Order of two Bloch levels at Z in a tetragonal lattice with space group P4̄b2

A particle in the infinite continuum has H = −∇² + V, with

V = −3 C₁ − 0.8 C₂ + 0.8 C₃
C₁ = cos x cos y cos z
C₂ = cos 2x sin z − cos 2y sin z
C₃ = sin 2x sin y − sin x sin 2y

The coordinates are the phases bᵢ·r of the cell's reciprocal basis, so ∇² = ∂x² + ∂y² + 0.75∂z², with energies in units of ħ²b₁²/2m. Reciprocal vectors G = (h, j, l) have integer entries, and |G|² = h² + j² + 0.75l².

At Bloch vector k = (0, 0, 1/2), sector A is even under (x, y, z) → (−x + π, y + π, z), and odd under (−y, x, −z). Sector B is even under (−x + π, y + π, z) and (−y + π, −x + π, −z). Bound their lowest levels, E_A and E_B, and Δ = E_B − E_A.

Bounds are rounded outwards (lower ones down, upper ones up). Percentages, and bounds on Δ for this V, come from the printed numbers.

Term by term V ≥ −(3×1 + 0.8×2 + 0.8×2) = −6.2, and subdividing the cell proves V ≥ v = −3.01.

Sector A has symmetrized waves of kinetic energy 0.1875, 1.6875, 2.1875, …, of which 14 are needed.

function | kinetic energy t | mean square
f₁ = sin(z/2) | 0.1875 | 1/2
f₂ = sin(3z/2) | 1.6875 | 1/2
f₃ = cos x cos y sin(z/2) | 2.1875 | 1/8
f₄ = cos x cos y sin(3z/2) | 3.6875 | 1/8
f₅ = cos 2x cos(z/2) − cos 2y cos(z/2) | 4.1875 | 1/2
f₆ = cos 2x sin(z/2) + cos 2y sin(z/2) | 4.1875 | 1/2
f₇ = sin 2x sin y sin(z/2) − sin x sin 2y sin(z/2) | 5.1875 | 1/4
f₈ = cos 2x cos(3z/2) − cos 2y cos(3z/2) | 5.6875 | 1/2
f₉ = cos 2x sin(3z/2) + cos 2y sin(3z/2) | 5.6875 | 1/2
f₁₀ = cos 2x cos 2y sin(z/2) | 8.1875 | 1/8
f₁₁ = cos 2x cos 2y sin(3z/2) | 9.6875 | 1/8
f₁₂ = cos 3x cos y cos(z/2) − cos x cos 3y cos(z/2) | 10.1875 | 1/4
f₁₃ = cos 3x cos y cos(3z/2) − cos x cos 3y cos(3z/2) | 11.6875 | 1/4
f₁₄ = sin 3x sin 2y sin(z/2) − sin 2x sin 3y sin(z/2) | 13.1875 | 1/4

C₁f₁ = −(1/2) f₃ + (1/2) f₄
C₂f₁ = (1/2) f₅ − (1/2) f₈
C₃f₁ = f₇
Vf₁ = 1.5 f₃ − 1.5 f₄ − 0.4 f₅ + 0.8 f₇ + 0.4 f₈
C₁f₃ = −(1/8) f₁ + (1/8) f₂ − (1/8) f₆ + (1/8) f₉ − (1/8) f₁₀ + (1/8) f₁₁
C₂f₃ = (1/4) f₁₂ − (1/4) f₁₃
C₃f₃ = −(1/4) f₇ + (1/4) f₁₄
Vf₃ = 0.375 f₁ − 0.375 f₂ + 0.375 f₆ − 0.2 f₇ − 0.375 f₉ + 0.375 f₁₀ − 0.375 f₁₁ − 0.2 f₁₂ + 0.2 f₁₃ + 0.2 f₁₄

So f₁ has energy θ = 0.1875, and squared couplings (after normalization) w₃ = 1.5²/4 = 0.5625, w₄ = 1.5²/4 = 0.5625, w₅ = 0.4² = 0.16, w₇ = 0.8²/2 = 0.32 and w₈ = 0.4² = 0.16. Orthogonal to f₁ and f₃, H ≥ t + v ≥ 1.6875 − 3.01 = −1.3225. So E = −1.53 is a lower bound if the Schur complement of H − E on f₁ and f₃ is nonnegative. Each other function lowers that by at most the product of its couplings over t + v − E, which leaves 1/2 × [[a, b], [b, c]], with
a = 1.7175 − 0.5625/2.2075 − 0.16/2.7075 − 0.32/3.7075 − 0.16/4.2075 ≥ 1.279
c = 0.929375 − 0.140625/0.2075 − 0.140625/2.7075 − 0.02/3.7075 − 0.140625/4.2075 − (9/256)/6.7075 − (9/256)/8.2075 − 0.02/8.7075 − 0.02/10.2075 − 0.02/11.7075 ≥ 0.145
|b| = |0.375 + 0.08/3.7075| ≤ 0.397
As a > 0 and ac ≥ b², E_A ≥ −1.53. From above, f₁ + u f₃ has energy (0.1875 + 0.75 u + 0.546875 u²)/(1 + 0.25 u²), and u = −0.67 gives E_A ≤ −0.06.

Sector B starts at t = 0.1875, 1.6875, 2.1875, …, of which 14 are needed.

function | t | mean square
g₁ = cos(z/2) | 0.1875 | 1/2
g₂ = cos(3z/2) | 1.6875 | 1/2
g₃ = cos x cos y cos(z/2) | 2.1875 | 1/8
g₄ = cos x cos y cos(3z/2) | 3.6875 | 1/8
g₅ = cos 2x cos(z/2) + cos 2y cos(z/2) | 4.1875 | 1/2
g₆ = cos 2x sin(z/2) − cos 2y sin(z/2) | 4.1875 | 1/2
g₇ = sin 2x sin y cos(z/2) − sin x sin 2y cos(z/2) | 5.1875 | 1/4
g₈ = cos 2x cos(3z/2) + cos 2y cos(3z/2) | 5.6875 | 1/2
g₉ = cos 2x sin(3z/2) − cos 2y sin(3z/2) | 5.6875 | 1/2
g₁₀ = cos 2x cos 2y cos(z/2) | 8.1875 | 1/8
g₁₁ = cos 2x cos 2y cos(3z/2) | 9.6875 | 1/8
g₁₂ = cos 3x cos y sin(z/2) − cos x cos 3y sin(z/2) | 10.1875 | 1/4
g₁₃ = cos 3x cos y sin(3z/2) − cos x cos 3y sin(3z/2) | 11.6875 | 1/4
g₁₄ = sin 3x sin 2y cos(z/2) − sin 2x sin 3y cos(z/2) | 13.1875 | 1/4

C₁g₁ = (1/2) g₃ + (1/2) g₄
C₂g₁ = (1/2) g₆ + (1/2) g₉
C₃g₁ = g₇
Vg₁ = −1.5 g₃ − 1.5 g₄ − 0.4 g₆ + 0.8 g₇ − 0.4 g₉
C₁g₃ = (1/8) g₁ + (1/8) g₂ + (1/8) g₅ + (1/8) g₈ + (1/8) g₁₀ + (1/8) g₁₁
C₂g₃ = (1/4) g₁₂ + (1/4) g₁₃
C₃g₃ = −(1/4) g₇ + (1/4) g₁₄
Vg₃ = −0.375 g₁ − 0.375 g₂ − 0.375 g₅ − 0.2 g₇ − 0.375 g₈ − 0.375 g₁₀ − 0.375 g₁₁ − 0.2 g₁₂ − 0.2 g₁₃ + 0.2 g₁₄

Here θ = 0.1875, and w₃ = 1.5²/4 = 0.5625, w₄ = 1.5²/4 = 0.5625, w₆ = 0.4² = 0.16, w₇ = 0.8²/2 = 0.32 and w₉ = 0.4² = 0.16. Keeping g₁ and g₃, with E = −1.52 below 1.6875 − 3.01:
a = 1.7075 − 0.5625/2.1975 − 0.16/2.6975 − 0.32/3.6975 − 0.16/4.1975 ≥ 1.267
c = 0.926875 − 0.140625/0.1975 − 0.140625/2.6975 − 0.02/3.6975 − 0.140625/4.1975 − (9/256)/6.6975 − (9/256)/8.1975 − 0.02/8.6975 − 0.02/10.1975 − 0.02/11.6975 ≥ 0.108
|b| = |−0.375 + 0.08/3.6975| ≤ 0.354
As a > 0 and ac ≥ b², E_B ≥ −1.52. From above, g₁ + u g₃ has energy (0.1875 − 0.75 u + 0.546875 u²)/(1 + 0.25 u²), and u = 0.67 gives E_B ≤ −0.06.

So far −1.46 ≤ Δ ≤ 1.47, which leaves the order open. Now let P project on a sector's n functions of least kinetic energy, listed above or not. Ritz's upper bound ignores the rest. Schur's lower bound keeps the couplings to them, but lowers V to −3.01 among them. Aronszajn's lowers W = V + 3.01 ≥ 0 to WP(PWP)⁻¹PW, and also bounds the second level, which Temple's inequality needs.

sector | n | Ritz (upper) | Schur | Aronszajn | Temple | (upper − best lower)/splitting | time
A | 1 | 0.19 | −1.36 | −1.33 | no bound | 3398% | 9 ms
A | 3 | −0.09 | −0.74 | −0.63 | −2.07 | 1207% | 14 ms
A | 7 | −0.28 | −0.50 | −0.48 | −0.87 | 447% | 11 ms
A | 17 | −0.390 | −0.404 | −0.403 | −0.476 | 29% | 16 ms
A | 38 | −0.39993 | −0.40054 | −0.40053 | −0.40681 | 1.3% | 31 ms
A | 84 | −0.400435 | −0.400452 | −0.400452 | −0.400729 | 0.038% | 70 ms
A | 185 | −0.40045002 | −0.40045005 | −0.40045005 | −0.40045060 | 6.7×10⁻⁵% | 0.4 s
B | 1 | 0.19 | −1.36 | −1.33 | no bound | 3398% | 19 ms
B | 3 | −0.09 | −0.69 | −0.60 | −1.77 | 1140% | 20 ms
B | 7 | −0.28 | −0.43 | −0.42 | −0.71 | 313% | 23 ms
B | 17 | −0.347 | −0.359 | −0.358 | −0.420 | 25% | 18 ms
B | 38 | −0.35544 | −0.35577 | −0.35576 | −0.35921 | 0.72% | 31 ms
B | 84 | −0.3557063 | −0.3557141 | −0.3557140 | −0.3558570 | 0.017% | 72 ms
B | 185 | −0.35571320 | −0.35571322 | −0.35571322 | −0.35571348 | 4.5×10⁻⁵% | 0.3 s

Hence 0.04473680 ≤ Δ ≤ 0.04473685, and A is lower. Among all the levels at this k (uncertified), E_A is band 1 and E_B is band 2.

First-order perturbation theory gives Δ = 0, missing the splitting. Second order gives 0.1875 − 0.5625/2 − 0.5625/3.5 − 0.16/4 − 0.32/5 − 0.16/5.5 ≈ −0.3876 for A, which is provably too high, by about 29% of |Δ|. For B it gives 0.1875 − 0.5625/2 − 0.5625/3.5 − 0.16/4 − 0.32/5 − 0.16/5.5 ≈ −0.3876, which is provably too low, by about 71% of |Δ|.

By Hellmann–Feynman, ⟨C⟩ is a level's slope in that term's amplitude. Every term has mean 0 in f₁ and g₁. The means in the converged states are uncertified, and the last column is proved.

term | mean in state A | in state B | Δ without the term
C₁ | 0.31 | 0.30 | [−0.000001, 0.000001]
C₂ | 0.11 | 0.11 | [0.0464, 0.0465]
C₃ | −0.18 | −0.07 | [−0.000001, 0.000001]